Raising a lower bound for paired electrons, a few operators at a time: the valence electrons of nitroxyl with its N–O bond stretched to 1.55 Å

Nitroxyl (HNO, SMILES N=O), with its N–O bond stretched from 1.20 to 1.55 Å. It lies in the xy plane. Bond lengths in Å: N–H 1.06. We keep 12 electrons in 9 delocalized RHF/cc-pVDZ orbitals, named by their main parts, and freeze the other 4. Filled in the mean field: 1 = s(O) + σ(N–H) + σ(N–O) + sp(N), 2 = s(O) − σ(N–H) − sp(N), 3 = s(O) + σ(N–H) − σ(N–O) − sp(N) − p(O), 4 = s(O) − σ(N–O) + sp(N) + p(O), 5 = sp(N) − p(O), 6 = πz(N–O). Empty: 7 = πz*(N–O), 8 = σ*(N–O), 9 = σ*(N–H).

We keep only the states in which every orbital is empty or holds a pair (seniority zero), so that each orbital is a pseudospin. Let b_p remove the pair from orbital p, and n_p = b_p†b_p. Operators on different orbitals commute, b_p b_p = 0 and b_p b_p† = 1 − n_p. Then H = Σ ε_p n_p + Σ_(p<q) [V_pq n_p n_q + K_pq (b_p†b_q + b_q†b_p)], where ε is the energy of a pair, V the repulsion of two pairs and K the exchange integral. It is defined by these rounded values, in millihartree, and any others are zero.
ε1 = −12861, ε2 = −11232, ε3 = −10611, ε4 = −11069, ε5 = −10853, ε6 = −10911, ε7 = −10598, ε8 = −11077, ε9 = −7865
V12 = 1613, V13 = 1793, V14 = 2011, V15 = 2092, V16 = 2075, V17 = 1930, V18 = 2262, V19 = 1447, V23 = 1799, V24 = 1758, V25 = 1711, V26 = 1679, V27 = 1931, V28 = 1899, V29 = 1922, V34 = 1809, V35 = 1641, V36 = 1719, V37 = 1945, V38 = 1930, V39 = 1739, V45 = 1878, V46 = 1936, V47 = 1935, V48 = 1982, V49 = 1534, V56 = 1997, V57 = 1863, V58 = 2092, V59 = 1403, V67 = 1620, V68 = 2104, V69 = 1345, V78 = 2082, V79 = 1804, V89 = 1623
K12 = 142, K13 = 73, K14 = 91, K15 = 75, K16 = 91, K17 = 51, K18 = 94, K19 = 19, K23 = 90, K24 = 85, K25 = 66, K26 = 44, K27 = 76, K28 = 60, K29 = 76, K34 = 24, K35 = 118, K36 = 19, K37 = 25, K38 = 53, K39 = 96, K45 = 94, K46 = 22, K47 = 21, K48 = 126, K49 = 16, K56 = 21, K57 = 21, K58 = 38, K59 = 28, K67 = 180, K68 = 25, K69 = 6, K78 = 31, K79 = 18, K89 = 39

E₀ is the lowest energy of this H for 6 pairs. Leaving out states can only raise the energy, so a lower bound for this H is not one for the whole active space. ⟨H⟩ is linear in the moments, the expectation values of normal-ordered products. As H is real, we can take the state to be real, so that a product and its adjoint have the same moment. Minimizing ⟨H⟩ over all values of the moments that meet a chosen set of necessary conditions is a semidefinite program, and gives a lower bound (the moment or sum-of-squares hierarchy, or bootstrap).

The conditions that we impose are:
- Products of occupations have the moments of some probability distribution over determinants with 6 pairs. Any other moment has the box bounds ±0.5.
- The square O†O has ⟨O†O⟩ ≥ 0 for every real combination O of the operators in a chosen basis, so that their moment matrix ⟨A†B⟩ is positive semidefinite. The basis can hold products of b, b† and n on up to two orbitals. The matrix has a block for each change in the number of pairs: b (with nb), b† (with nb†), b†b (with 1, n and nn), bb and b†b†. A moment enters the program when it first appears in H or in a condition, so a larger basis can bring new unknowns. So we test a candidate on the known part of its matrix, leaving out the operators whose products with it are new moments.

This H is small enough to diagonalize, so we do that first. To make a trial state, we take the main kets of the exact lowest state, and optimize and round their amplitudes. This trial state, which we don't normalize, gives an upper bound. Its kets list the orbitals that hold a pair.
ψ = 200|1 2 3 4 5 6⟩ − 62|1 2 3 4 5 7⟩ − 26|1 2 3 5 6 8⟩ − 11|1 2 4 5 6 9⟩ − 8|1 3 4 5 6 7⟩ + 8|1 2 3 5 7 8⟩ − 7|1 2 4 5 6 8⟩ − 7|2 3 4 5 6 8⟩ − 6|1 3 4 5 6 9⟩ − 5|1 2 3 4 6 8⟩ − 4|1 2 3 4 6 7⟩ − 4|1 2 4 5 6 7⟩ − 4|1 3 4 5 6 8⟩ − 3|1 2 3 4 5 8⟩ + 3|1 2 4 5 7 8⟩ + 3|1 2 4 5 7 9⟩ − 2|1 2 3 5 6 7⟩ + 2|1 2 3 4 7 8⟩ + 2|2 3 4 5 7 8⟩ − 2|1 2 3 4 6 9⟩ + 2|1 3 4 5 7 9⟩ + 2|1 2 5 6 8 9⟩ − |2 3 4 5 6 7⟩ + |1 3 4 5 7 8⟩ + |1 3 5 6 7 8⟩ + |1 4 5 6 7 9⟩ + |1 3 5 6 8 9⟩
Its energy is U ≈ −40117.376, and its correlation energy, counted from its first ket, is 91. The orbitals hold 2.00, 1.99, 1.99, 1.97, 2.00, 1.82, 0.18, 0.04 and 0.01 electrons. By the gap we mean U minus the lower bound, and by a gain or loss a rise or fall of the lower bound. We also use E₀ to judge our progress and decide when to stop.

We start with these operators in the basis:
Block b: b1, b2, b3, b4, b5, b6, b7, b8, b9
The bound is then −40780.

At each step we look for single operators or small groups that would rule out the current minimizer, and shortlist them, mainly by cheap estimates that use ψ. We try each candidate by solving again, and keep the one that raises the bound most per operator. Those that we show or work through are picked afterwards: the winner, and a sample that favours large gains and violations. Choices are made before rounding, and ties or very near ties are broken arbitrarily. Gains, losses and computed bounds follow from the rounded gaps, so a very small gain or loss shows as zero. Moments, matrix entries, weights and other diagnostics are each rounded from unrounded values, so they can disagree in the last digits, or show as zero when small. Numbers are computed in floating point unless they are called proved. Proved bounds are rounded outwards, and the windows between them come from the printed numbers, as do percentages. By the minimizer we mean the optimal moments, taken near their analytic centre if they aren't unique.

In tables, O combines the new operators, and perhaps some already in the basis, so that its square has a negative average at the minimizer.

Steps 1 to 4, showing only what we keep:
step | gap | add | O | ⟨O†O⟩ | in ψ | gain
1 | 663 | n1b2 | b2 − 0.9 n1b2 + 0.4 b1 | −0.23 | 0.17 | 57
2 | 606 | n1b6 | b6 − 0.9 n1b6 + 0.4 b1 | −0.23 | 0.17 | 51
3 | 555 | n3b5 | b5 − 0.9 n3b5 + 0.4 b3 | −0.23 | 0.18 | 43
4 | 512 | n2b3 | b3 − 0.9 n2b3 + 0.4 n1b2 | −0.23 | 0.17 | 43

The dual solution is a certificate: it writes ⟨H⟩ as the bound plus nonnegative terms, such as weighted squares. A term's slack is its value in ψ, so the slacks add up to the gap and show where the bound, or ψ, falls short. In a tight certificate, an operator's square can therefore have a large weight only if the operator nearly annihilates ψ. A certificate's split into squares isn't unique, so squares that we quote in different places can come from different splits. If a square averages to −v at the minimizer, forcing it up to zero should raise the bound by about kv²/2, where k is its stiffness. A new operator often gains more than that, since it allows other squares too. One extra solve gives the stiffness of every square: 1/k = gᵀ(∇²Φ)⁻¹g, where g is the gradient of that average with respect to the independent moments, and Φ = −μ Σ log det is the interior-point solver's barrier, summed over the blocks and scalar inequalities, at the central path's point with μ = gap/200. These estimates can be a poor guide, so we leave them out at steps where box bounds account for much of the gap.

Step 5. The gap is 469. We try 31 candidates, and show 8.
(a) The minimizer has ⟨b1†b3⟩ = −0.5 (0.00 in ψ; coefficient 146 in ⟨H⟩, counting every term with this moment), ⟨n3⟩ = 0.87 (1.00 in ψ), ⟨n1⟩ = 1.00 and ⟨n1n3⟩ = 0.87. For O = b3 − 0.9 n1b3 + 0.4 b1,
⟨O†O⟩ = ⟨n3⟩ + 0.81⟨n1n3⟩ + 0.16⟨n1⟩ − 1.8⟨n1n3⟩ + 0.8⟨b1†b3⟩ = 0.87 + 0.70 + 0.16 − 1.57 − 0.40 = −0.24, against 0.17 in ψ.
Adding n1b3 would bring in 5 new moments, and give the enlarged matrix the lowest eigenvalue −0.20, whose eigenvector's square has stiffness 950, which suggests a gain of 19. It gains 41.
(b) The minimizer has ⟨n1b2†b4⟩ = −0.50 (0.00 in ψ; coefficient 0 in ⟨H⟩), ⟨n1n2⟩ = 0.99 and ⟨n1n4⟩ = 1.00. For O = b2†b1 + b4†b1,
⟨O†O⟩ = [⟨n1⟩ − ⟨n1n2⟩] + [⟨n1⟩ − ⟨n1n4⟩] + 2⟨n1b2†b4⟩ = 0.01 + 0.00 − 1.00 = −0.99, against 0.03 in ψ.
Adding b2†b1 and b4†b1 would give eigenvalue −0.50 and stiffness 600, so we expect 75. They gain 22.
(c) The minimizer has ⟨n1n3b5†b6⟩ = −0.5 (0.01 in ψ; coefficient 0 in ⟨H⟩), ⟨n3n5⟩ = 0.76 (0.99 in ψ), ⟨n1n6⟩ = 0.99, ⟨n5n6⟩ = 0.88 and ⟨n3n5n6⟩ = 0.75. For O = n3b5 − 0.8 n6b5 + 0.5 n1b6,
⟨O†O⟩ = ⟨n3n5⟩ + 0.64⟨n5n6⟩ + 0.25⟨n1n6⟩ − 1.6⟨n3n5n6⟩ + ⟨n1n3b5†b6⟩ = 0.760 + 0.563 + 0.248 − 1.200 − 0.500 = −0.129, against 0.36 in ψ.
Adding n6b5 would bring in 9 new moments, and give eigenvalue −0.10 and stiffness 300, so we expect 2. It gains 0.
Gains from other candidates: n4b3 → 24; n4b6 → 0; n5b6 → 1; b2†, b4† and b5† → 101; b4†, b5† and n1b2† → 109.
We keep n1b3. To see why n1b3 and b3 go together, note that n1b3|1 2 3 4 5 6⟩ = b3|1 2 3 4 5 6⟩. So this ket of ψ is annihilated by n1b3 − b3. Its square averages to 0.001 in ψ, against 1.0 for n1b3 alone. The new certificate has n1b3 in the square of b2 − 0.99 n1b2 + 0.91 b3 − 0.79 n1b3 + …, with weight 500.

Step 6. The gap is 428. We try 32 candidates, and show 10.
Terms with most slack, taking at most one from each block: the square of b4 + 0.97 b5 + 0.96 b2 + 0.88 b1 + … with weight 100 has 298.
(a) The minimizer has ⟨b3†b4⟩ = 0.38 (0.00 in ψ; coefficient 48 in ⟨H⟩), ⟨n3⟩ = 0.82 (1.00 in ψ), ⟨n4⟩ = 1 and ⟨n3n4⟩ = 0.823. For O = b3 − 0.9 n4b3 − 0.4 b4,
⟨O†O⟩ = ⟨n3⟩ + 0.81⟨n3n4⟩ + 0.16⟨n4⟩ − 1.8⟨n3n4⟩ − 0.8⟨b3†b4⟩ = 0.820 + 0.667 + 0.160 − 1.481 − 0.304 = −0.138, against 0.18 in ψ.
Adding n4b3 would bring in 9 new moments, and give eigenvalue −0.10 and stiffness 830, so we expect 4. It gains 9.
(b) The minimizer has ⟨b3†b5⟩ = −0.38 (0.00 in ψ; coefficient 236 in ⟨H⟩), ⟨n5⟩ = 1 and ⟨n3n5⟩ = 0.82. For O = b3 + 0.8 b5 − 0.8 n5b3 − 0.7 n3b5,
⟨O†O⟩ = ⟨n3⟩ + 0.64⟨n5⟩ + 1.13⟨n3n5⟩ + 1.6⟨b3†b5⟩ − 2.72⟨n3n5⟩ = 0.82 + 0.64 + 0.93 − 0.61 − 2.23 = −0.45, against 0.057 in ψ.
Adding n5b3 would bring in 9 new moments, and give eigenvalue −0.22 and stiffness 1500, so we expect 36. It gains 34.
Gains from other candidates: b2†b1 and b4†b1 → 17; n2b1 → 7; n4b1 → 9; n6b7 → 29; b1†, b4† and b5† → 96; b2†, b4† and b5† → 91; b4†, b5† and n1b2† → 99; n1b6†, n2b3† and n3b5† → 38.
We keep n5b3. Note that n5b3|1 2 3 4 5 6⟩ = b3|1 2 3 4 5 6⟩. So this ket of ψ is annihilated by n5b3 − b3. Its square averages to 0.001 in ψ, against 1.0 for n5b3 alone. The new certificate has n5b3 in the square of b5 − n3b5 − 0.48 n5b3 + 0.34 b3 + …, with weight 210.

Step 7. The gap is 394. We try 30 candidates, and show 11.
(a) The minimizer has ⟨n1b2†b4⟩ = −0.5 (0.00 in ψ; coefficient 0 in ⟨H⟩), ⟨b4†b5⟩ = −0.39 (0.00 in ψ; coefficient 188 in ⟨H⟩), ⟨n1⟩ = 0.99, ⟨n4⟩ = 1, ⟨n5⟩ = 0.76, ⟨n1n2⟩ = 0.99 and ⟨n1b2†b5⟩ = −0.17. For O = b4† + 0.9 n1b2† + 0.6 b5†,
⟨O†O⟩ = [1 − ⟨n4⟩] + 0.81[⟨n1⟩ − ⟨n1n2⟩] + 0.36[1 − ⟨n5⟩] + 1.8⟨n1b2†b4⟩ + 1.2⟨b4†b5⟩ + 1.08⟨n1b2†b5⟩ = 0.00 + 0.00 + 0.09 − 0.90 − 0.47 − 0.18 = −1.46, against 0.03 in ψ.
Adding b4†, b5† and n1b2† would give eigenvalue −0.67 and stiffness 800, so we expect 180. They gain 89.
(b) The minimizer has ⟨n6n7⟩ = 0.29 (0.00 in ψ), ⟨n1b6†b7⟩ = −0.5 (−0.28 in ψ; coefficient 0 in ⟨H⟩), ⟨n7⟩ = 0.29 and ⟨n1n6⟩ = 0.99. For O = b7 − 0.7 n6b7 + 0.4 n1b6,
⟨O†O⟩ = ⟨n7⟩ + 0.49⟨n6n7⟩ + 0.16⟨n1n6⟩ − 1.4⟨n6n7⟩ + 0.8⟨n1b6†b7⟩ = 0.29 + 0.14 + 0.16 − 0.41 − 0.40 = −0.22, against 0.008 in ψ.
Adding n6b7 would bring in 12 new moments, and give eigenvalue −0.14 and stiffness 6000, so we expect 59. It gains 28.
(c) For O = b6†b7 + 0.4 n1n6,
⟨O†O⟩ = [⟨n7⟩ − ⟨n6n7⟩] + 0.16⟨n1n6⟩ + 0.8⟨n1b6†b7⟩ = 0.00 + 0.16 − 0.40 = −0.24, against 0.008 in ψ.
Adding b6†b7 and n1n6 would give eigenvalue −0.21 and stiffness 3400, so we expect 75. They gain 28.
Gains from other candidates: n1 and b6†b7 → 27; n1b5 → 1; n4b6 → 0; n6b1 → 7; n6b2 → 2; n6b3 → 5; n7b6 → 4; n1b2† and n2b4† → 19.
We keep b4†, b5† and n1b2†.

Step 8. The gap is 305. We try 30 candidates, and show 10.
Slack in each block or other part of the certificate, leaving out any that rounds to zero: box bounds 98, determinants 34, b 169, b† 4.
Terms with most slack: the square of b2 − 0.76 n1b2 + 0.62 b3 + 0.6 b6 + … with weight 246 has 127; 86(0.5 + ⟨b1†b4⟩) has 43.
(a) The minimizer has ⟨n6n7⟩ = 0.33 (0.00 in ψ), ⟨n1b6†b7⟩ = −0.5 (−0.28 in ψ; coefficient 0 in ⟨H⟩), ⟨n7⟩ = 0.33 and ⟨n1n6⟩ = 0.99. For O = b7 − 0.7 n6b7 + 0.4 n1b6,
⟨O†O⟩ = ⟨n7⟩ + 0.49⟨n6n7⟩ + 0.16⟨n1n6⟩ − 1.4⟨n6n7⟩ + 0.8⟨n1b6†b7⟩ = 0.33 + 0.16 + 0.16 − 0.46 − 0.40 = −0.21, against 0.008 in ψ.
Adding n6b7 would bring in 12 new moments. It gains 46.
(b) The minimizer has ⟨b5†b6⟩ = −0.34 (0.01 in ψ; coefficient 42 in ⟨H⟩), ⟨n5⟩ = 0.73 and ⟨n6⟩ = 1. For O = b6† + 0.7 b5†,
⟨O†O⟩ = [1 − ⟨n6⟩] + 0.49[1 − ⟨n5⟩] + 1.4⟨b5†b6⟩ = 0.00 + 0.13 − 0.48 = −0.35, against 0.10 in ψ.
Adding b6† gains 2.
(c) The minimizer has ⟨b1†b4⟩ = −0.5 (0.00 in ψ; coefficient 182 in ⟨H⟩), ⟨n1⟩ = 0.99 and ⟨n4⟩ = 0.97. For O = b1† + b4†,
⟨O†O⟩ = [1 − ⟨n1⟩] + [1 − ⟨n4⟩] + 2⟨b1†b4⟩ = 0.01 + 0.03 − 1.00 = −0.96, against 0.03 in ψ.
Adding b1† gains 117.
Gains from other candidates: b6†b7 and n1n6 → 45; n2b1 → 5; n3b4 → 4; n2b1† → 4; n4b1† → 48; n2b3† → 10; n5b6† → 1.
We keep b1†.

Step 9. The gap is 187.9. We try 31 candidates, and show 10.
The off-diagonal moments that lower the minimizer's energy most, relative to ψ, are ⟨b6†b7⟩ = −0.49 (−0.28 in ψ; coefficient 360 in ⟨H⟩), ⟨b2†b7⟩ = −0.29 (−0.04 in ψ; coefficient 152 in ⟨H⟩) and ⟨b3†b5⟩ = −0.11 (0.00 in ψ; coefficient 236 in ⟨H⟩).
add | lowest eigenvector of the enlarged matrix | eigenvalue −v | eigenvector's square in ψ | k | kv²/2 | gain
n1, b6†b7 | 0.9 b6†b7 + 0.4 n1 | −0.21 | 0.022 | 10000 | 221 | 49.4
b2†b1, b6†b1, b7†b1 | 0.7 b6†b1 + 0.5 b7†b1 + 0.4 b2†b1 | −0.35 | 0.061 | 330 | 20 | 51.6
n6, b6†b7 | 0.9 b6†b7 + 0.4 n6 | −0.20 | 0.008 | 9900 | 198 | 48.0
b6†b7, n1n6 | 0.9 b6†b7 + 0.4 n1n6 | −0.21 | 0.009 | 11000 | 243 | 50.1
n6b1 | 0.5 b1 − 0.5 n6b1 + 0.5 b6 − 0.5 n1b6 + … | −0.049 | 0.026 | 15000 | 18 | 8.0
n6b7 | 0.8 b7 − 0.6 n6b7 + 0.2 n1b6 + 0.1 b6 | −0.13 | 0.014 | 20000 | 169 | 51.4
b6† | 0.7 b6† + 0.5 b4† + 0.4 b5† + 0.1 b1† + … | −0.60 | 0.061 | 86 | 15 | 15.6
b7† | 0.6 b4† − 0.6 n1b2† − 0.5 b7† + 0.3 b5† + … | −0.21 | 0.19 | 230 | 5.1 | 4.8
n1b6† | 0.7 n1b6† + 0.5 b4† + 0.5 b5† + 0.1 b1† + … | −0.60 | 0.061 | 87 | 16 | 14.6
n1b7†, n7b6† | 0.9 n7b6† + 0.5 n1b7† | −0.28 | 0.040 | 4200 | 165 | 51.4
We keep n6b7.

Step 10. The gap is 136.5. We try 31 candidates, and show 10.
Terms with most slack: the square of b2 + 0.86 b6 + 0.77 b3 + 0.71 b8 + … with weight 257 has 81.
Off the diagonal, the energy is lowered most by ⟨b2†b6⟩ = −0.50 (0.01 in ψ; coefficient 88 in ⟨H⟩), ⟨b3†b4⟩ = −0.50 (0.00 in ψ; coefficient 48 in ⟨H⟩) and ⟨b1†b6⟩ = −0.12 (0.00 in ψ; coefficient 182 in ⟨H⟩).
add | eigenvector | −v | in ψ | k | kv²/2 | gain
b2†b1, b6†b1 | 0.7 b2†b1 + 0.7 b6†b1 | −0.48 | 0.055 | 160 | 18 | 8.1
n3b1 | 0.6 n1b3 − 0.5 b1 + 0.5 n3b1 − 0.2 b3 + … | −0.066 | 0.010 | 3800 | 8.3 | 10.2
b3† | 0.7 b3† + 0.7 b4† + 0.1 b1† + 0.1 n1b2† + … | −0.51 | 0.017 | 76 | 10 | 22.8
b6† | 0.7 b6† + 0.5 n1b2† + 0.4 b5† + 0.2 b4† + … | −0.71 | 0.061 | 130 | 33 | 24.5
b6†, n1b6†, n5b3† | 0.5 n1b6† + 0.5 b6† + 0.4 n1b2† + 0.4 b5† + … | −1.1 | 0.11 | 52 | 31 | 33.1
b8† | 0.7 b4† + 0.6 b1† + 0.3 n1b2† + 0.2 b8† + … | −0.052 | 0.012 | 6000 | 8.1 | 11.1
n1b6† | 0.7 n1b6† + 0.5 n1b2† + 0.5 b5† + 0.2 b4† + … | −0.70 | 0.061 | 130 | 32 | 23.5
n2b3† | 0.7 n2b3† + 0.7 b4† + 0.1 b1† + 0.1 n1b2† + … | −0.50 | 0.017 | 76 | 10 | 19.3
n4b3† | 0.7 b4† + 0.7 n4b3† | −0.49 | 0.015 | 70 | 8.4 | 4.1
n3b6† | 0.7 n3b6† + 0.7 b5† | −0.40 | 0.052 | 65 | 5.2 | 2.0
We keep b6†.

Step 11. The gap is 112.0. We try 32 candidates, and show 8.
(a) The minimizer has ⟨b1†b3⟩ = −0.09 (0.00 in ψ; coefficient 146 in ⟨H⟩), ⟨n1⟩ = 0.99, ⟨n3⟩ = 0.98 and ⟨n1n3⟩ = 0.974. For O = b1 + b3 − n1b3 − 0.9 n3b1,
⟨O†O⟩ = ⟨n1⟩ + ⟨n3⟩ + 1.81⟨n1n3⟩ + 2⟨b1†b3⟩ − 3.8⟨n1n3⟩ = 0.990 + 0.980 + 1.763 − 0.180 − 3.701 = −0.148, against 0.018 in ψ.
Adding n3b1 would bring in 7 new moments, and give eigenvalue −0.048 and stiffness 6300, so we expect 7.3. It gains 7.3.
(b) The minimizer has ⟨n1b3†b4⟩ = −0.5 (0.00 in ψ; coefficient 0 in ⟨H⟩) and ⟨n4⟩ = 0.98. For O = b4† + n1b3†,
⟨O†O⟩ = [1 − ⟨n4⟩] + [⟨n1⟩ − ⟨n1n3⟩] + 2⟨n1b3†b4⟩ = 0.02 + 0.02 − 1.00 = −0.96, against 0.03 in ψ.
Adding n1b3† would give eigenvalue −0.69 and stiffness 130, so we expect 31. It gains 33.5.
(c) The minimizer has ⟨b3†b4⟩ = −0.5 (0.00 in ψ; coefficient 48 in ⟨H⟩). For O = b3† + b4†,
⟨O†O⟩ = [1 − ⟨n3⟩] + [1 − ⟨n4⟩] + 2⟨b3†b4⟩ = 0.02 + 0.02 − 1.00 = −0.96, against 0.03 in ψ.
Adding b3† would give eigenvalue −0.69 and stiffness 120, so we expect 29. It gains 33.7.
Gains from other candidates: b3†b1 and b6†b1 → 7.4; n3b6 → 5.8; b2† → 8.6; n2b3† → 31.0; n6b3† → 7.5.
We keep b3†. The new certificate has b3† in the square of n1b2† + 0.81 b1† + 0.52 b3† + 0.14 b4† + …, with weight 142, and its cross terms with b3† supply 21 of the coefficient 48 of ⟨b3†b4⟩ in ⟨H⟩.

Step 12. The gap is 78.3. We try 32 candidates, and show 11.
Slack by part: determinants 4, b 65, b† 9.
Terms with most slack: the square of b8 + 0.83 b7 + 0.73 b2 + 0.43 b9 + … with weight 222 has 51.
(a) The minimizer has ⟨n1b2†b7⟩ = −0.32 (−0.04 in ψ; coefficient 0 in ⟨H⟩), ⟨n1⟩ = 1.00, ⟨n6⟩ = 0.91, ⟨n7⟩ = 0.25, ⟨n1n2⟩ = 1.00, ⟨b6†b7⟩ = −0.29 and ⟨n1b2†b6⟩ = 0.00. For O = n1b2† + 0.6 b6† + 0.5 b7†,
⟨O†O⟩ = [⟨n1⟩ − ⟨n1n2⟩] + 0.36[1 − ⟨n6⟩] + 0.25[1 − ⟨n7⟩] + 1.2⟨n1b2†b6⟩ + ⟨n1b2†b7⟩ + 0.6⟨b6†b7⟩ = 0.00 + 0.03 + 0.19 + 0.00 − 0.32 − 0.17 = −0.27, against 0.070 in ψ.
Adding b7† would give eigenvalue −0.22 and stiffness 720, so we expect 17. It gains 34.2.
(b) The minimizer has ⟨n1n6b2†b7⟩ = −0.32 (−0.04 in ψ; coefficient 0 in ⟨H⟩) and ⟨n6n7⟩ = 0.15. For O = n1b2† + 0.4 n6b7†,
⟨O†O⟩ = [⟨n1⟩ − ⟨n1n2⟩] + 0.16[⟨n6⟩ − ⟨n6n7⟩] + 0.8⟨n1n6b2†b7⟩ = 0.000 + 0.122 − 0.256 = −0.134, against 0.12 in ψ.
Adding n6b7† would give eigenvalue −0.23 and stiffness 600, so we expect 16. It gains 22.1.
(c) The minimizer has ⟨n2n7⟩ = 0.249 (0.09 in ψ). For O = b7 − 0.8 n2b7 + 0.3 n1b2,
⟨O†O⟩ = ⟨n7⟩ + 0.64⟨n2n7⟩ + 0.09⟨n1n2⟩ − 1.6⟨n2n7⟩ + 0.6⟨n1b2†b7⟩ = 0.250 + 0.159 + 0.090 − 0.398 − 0.192 = −0.091, against 0.073 in ψ.
Adding n2b7 would bring in 10 new moments, and give eigenvalue −0.083 and stiffness 1500, so we expect 5.2. It gains 18.2.
Gains from other candidates: b2†b7 and n1n2 → 17.3; n1b4 → 2.6; n2b4 → 2.8; b2†, n1b6† and n1b7† → 34.7; b2†, n1b6† and n6b7† → 28.1; n1b7† → 28.9; n1b8† → 8.3; n2b7† → 18.3.
We keep b7†. Note that b6†|1 2 3 4 5 7⟩ = b7†|1 2 3 4 5 6⟩. These kets have amplitudes −62 and 200 in ψ, so they cancel in b6† + 0.31 b7†. Its square averages to 0.00026 in ψ, against 0.088 for b6† alone. The new certificate has b7† in the square of n1b2† + 0.64 b1† + 0.39 b6† + 0.2 b7† + …, with weight 330, and its cross terms with b7† supply 85 of the coefficient 102 of ⟨b1†b7⟩ in ⟨H⟩.

Step 13. The gap is 44.1. We try 31 candidates, and show 7.
Terms with most slack: the square of b8 + 0.72 b2 − 0.6 n1b2 + 0.38 b9 + … with weight 481 has 25; the square of n1b2† + 0.97 b4† + 0.57 b1† + 0.46 b5† + … with weight 218 has 9.
(a) The minimizer has ⟨b1†b8⟩ = −0.16 (−0.03 in ψ; coefficient 188 in ⟨H⟩), ⟨b4†b8⟩ = −0.21 (−0.13 in ψ; coefficient 252 in ⟨H⟩), ⟨n1⟩ = 1.00, ⟨n4⟩ = 1.00, ⟨n8⟩ = 0.09 and ⟨b1†b4⟩ = 0.004. For O = b4† + 0.7 b1† + 0.3 b8†,
⟨O†O⟩ = [1 − ⟨n4⟩] + 0.49[1 − ⟨n1⟩] + 0.09[1 − ⟨n8⟩] + 1.4⟨b1†b4⟩ + 0.6⟨b4†b8⟩ + 0.42⟨b1†b8⟩ = 0.000 + 0.000 + 0.082 + 0.006 − 0.126 − 0.067 = −0.105, against 0.021 in ψ.
Adding b8† would give eigenvalue −0.090 and stiffness 3500, so we expect 14. It gains 25.7.
(b) The minimizer has ⟨b2†b4⟩ = −0.053 (0.00 in ψ; coefficient 170 in ⟨H⟩) and ⟨n2⟩ = 1.00. For O = b2† + b4†,
⟨O†O⟩ = [1 − ⟨n2⟩] + [1 − ⟨n4⟩] + 2⟨b2†b4⟩ = 0.000 + 0.000 − 0.106 = −0.106, against 0.025 in ψ.
Adding b2† would give eigenvalue −0.062 and stiffness 4300, so we expect 8.3. It gains 6.5.
Gains from other candidates: n4 and b4†b8 → 5.8; b2†, b8† and n1b6† → 37.3; n4b8† → 5.6; n4b8† and n8b4† → 6.1; b1†b2† and b1†b8† → 4.9.
We keep b8†. Note that b4†|1 2 3 5 6 8⟩ = b8†|1 2 3 4 5 6⟩. These kets have amplitudes −26 and 200 in ψ, so they cancel in b4† + 0.13 b8†. Its square averages to 0.00012 in ψ, against 0.017 for b4† alone. The new certificate has b8† in the square of b4† + 0.96 b1† + 0.88 n1b2† + 0.25 b8† + …, with weight 200, and its cross terms with b8† supply 101 of the coefficient 252 of ⟨b4†b8⟩ in ⟨H⟩.

Step 14. The gap is 18.37. We try 30 candidates, and show 7.
Off the diagonal, the energy is lowered most by ⟨b2†b4⟩ = −0.06 (0.00 in ψ; coefficient 170 in ⟨H⟩), ⟨b1†b8⟩ = −0.08 (−0.03 in ψ; coefficient 188 in ⟨H⟩) and ⟨b2†b5⟩ = −0.05 (0.00 in ψ; coefficient 132 in ⟨H⟩).
add | eigenvector | −v | in ψ | k | kv²/2 | gain
b1†b2, b1†b4 | 0.7 b1†b2 + 0.7 b1†b4 | −0.058 | 0.0012 | 4000 | 6.7 | 4.90
n2b4 | 0.5 b4 − 0.5 n2b4 + 0.4 b2 − 0.4 n1b2 + … | −0.039 | 0.0019 | 6100 | 4.6 | 5.08
n3b4 | 0.5 b4 − 0.5 n3b4 + 0.4 n2b3 − 0.4 b3 + … | −0.032 | 0.0022 | 520 | 0.27 | 0.41
b2† | 0.7 b2† + 0.6 b4† + 0.4 b5† + 0.08 b8† + … | −0.080 | 0.0010 | 4200 | 13 | 11.54
n1b6† | 0.7 n1b6† + 0.6 b4† + 0.3 b5† + 0.2 b7† + … | −0.076 | 0.0014 | 130 | 0.38 | 0.28
n1b8† | 0.6 b3† + 0.5 b8† − 0.5 n1b8† − 0.3 n1b2† + … | −0.0043 | 0.0010 | 66000 | 0.61 | 0.59
b1†b2†, b1†b4† | 0.7 b1†b2† + 0.7 b1†b4† | −0.065 | 0 | 3300 | 7.0 | 5.57
We keep b2†. Note that b2†|1 3 4 5 6 7⟩ = b7†|1 2 3 4 5 6⟩. These kets have amplitudes −8 and 200 in ψ, so they cancel in b2† + 0.04 b7†. Its square averages to 0.0013 in ψ, against 0.0028 for b2† alone. The new certificate has b2† in the square of b2† + 0.3 b1† + 0.1 b3† + 0.1 b4† + 0.08 b7† + …, with weight 813, and its cross terms with b2† supply 165 of the coefficient 170 of ⟨b2†b4⟩ in ⟨H⟩.

Steps 15 to 29, showing only what we keep:
step | gap | add | O | ⟨O†O⟩ | in ψ | gain
15 | 6.83 | b9† | b3† + 0.9 b2† + 0.1 b7† + 0.1 b8† + 0.1 b9† | −0.011 | 0.0045 | 4.12
16 | 2.707 | n8b4† | n8b4† + 0.1 b8† | −0.0046 | 0.00091 | 0.532
17 | 2.175 | n2b9 | n2b9 + 0.06 n2b3 | −0.0026 | 0.00014 | 0.471
18 | 1.704 | n8b4 | b8 − 0.8 b9 − 0.3 n8b4 + 0.13 b4 + 0.03 b1 + 0.02 b6 | −0.00015 | 0.00057 | 0.088
19 | 1.616 | n6b7† | b2† + 0.9 b7† − 0.89 n6b7† | −0.0039 | 0.0022 | 0.089
20 | 1.527 | n2b9† | b5† + 0.7 b9† − 0.7 n2b9† | −0.020 | 0.0020 | 0.070
21 | 1.457 | n6b4† | b6† − 0.3 n6b4† + 0.3 n6b7† | −0.00036 | 0.00062 | 0.050
22 | 1.407 | n6b4 | b8 + 0.6 b4 − 0.5 n6b4 | −0.055 | 0.024 | 0.158
23 | 1.249 | n8b9 | b9 − 0.8 n8b9 − 0.6 b8 − 0.07 b4 | −0.0025 | 0.0021 | 0.086
24 | 1.163 | n2b3† | n2b3† − 0.6 n6b4† + 0.05 b9† | −0.0067 | 0.0021 | 0.046
25 | 1.117 | n8b9† | b1† − n8b9† − 0.8 b2† | −0.053 | 0.021 | 0.051
26 | 1.066 | n6b9 | b9 − n6b9 + 0.7 b7 − 0.7 n6b7 + 0.21 b6 | −0.00021 | 0.00019 | 0.046
27 | 1.020 | n6b2† | n6b2† + 0.6 b2† − 0.2 b6† + 0.04 n2b9† | −0.0031 | 0.00090 | 0.077
28 | 0.943 | n6b3† | n6b3† + 0.5 b3† − 0.5 n6b4† + 0.1 b9† | −0.0030 | 0.0017 | 0.086
29 | 0.857 | n5b3† | n5b3† + 0.6 n6b3† + 0.1 b9† + 0.06 b8† | −0.0018 | 0.0014 | 0.068

At step 21 we also tried adding many operators at once and pruning them, but got no better small group. With 31 operators added, the bound is −40118.165 and the gap is 0.789. We stop here to keep the program small.

A cheaper search takes the candidate with the highest score per operator at each step, without trying the others. Let −v be the lowest eigenvalue that the candidate's block would have at the minimizer, and s the average in ψ of that eigenvector's square. From the same start, each score picks up to 13 operators, and stops sooner if it finds no candidate that fits. These are its picks, and the gap after each:
By the violation v: b2†, b3† and b6† → 628; b4† → 582; b1† → 389; b5† → 141.9; b7† → 68.0; n7b6† → 37.9; b8† → 6.78; b9† → 2.616; n8b4† → 2.210; n3b2† → 2.172; n3b7† → 2.104.
By the relative violation v/(v + s): n4b8 → 661; n6b7 → 623; n7b6 → 623; n2b7 → 621; n3b8 → 621; n2b9 → 621; n9b8 → 621; n9b3 → 621; n9b4 → 620; n9b6 → 620; n9b5 → 620; n4b3 → 596; n3b4 → 590.
By their product v²/(v + s): b2†, b3† and b6† → 628; b4† → 582; b1† → 389; b5† → 141.9; b7† → 68.0; n7b6† → 37.9; b8† → 6.78; b9† → 2.616; n8b4† → 2.210; n2b3† and n3b2† → 2.150.
The search above left 78.3 after 13 operators.

The sum-of-squares certificate for the conditions that we chose, rounded to rational numbers and verified in exact arithmetic, proves E₀ ≥ −40118.166. These are some of its main squares:
weight | operator | slack
1288 | b9 − 0.2 n6b9 − 0.11 n8b9 + 0.06 n2b9 + … | 0.11
970 | b2† + 0.1 n1b2† + 0.1 b3† + 0.08 b7† + … | 0.05
739 | n6b7 − 0.75 b7 + 0.3 n6b9 − 0.23 b6 + … | 0.07
509 | b8 + 0.29 n8b9 − 0.22 n8b4 + 0.13 b4 + … | 0.07
306 | b4† + 0.27 b5† + 0.14 b8† + 0.1 b6† + … | 0.03
136 | b6† + 0.33 n6b7† − 0.13 n6b4† + 0.09 n1b2† + … | 0.01

With the trial state, we have proved −40118.166 ≤ E₀ ≤ −40117.376, a window of 0.790, or 0.87% of ψ's correlation energy. Our earlier diagonalization gave E₀ ≈ −40117.680, so the lower bound is off by 0.486 and the upper by 0.304.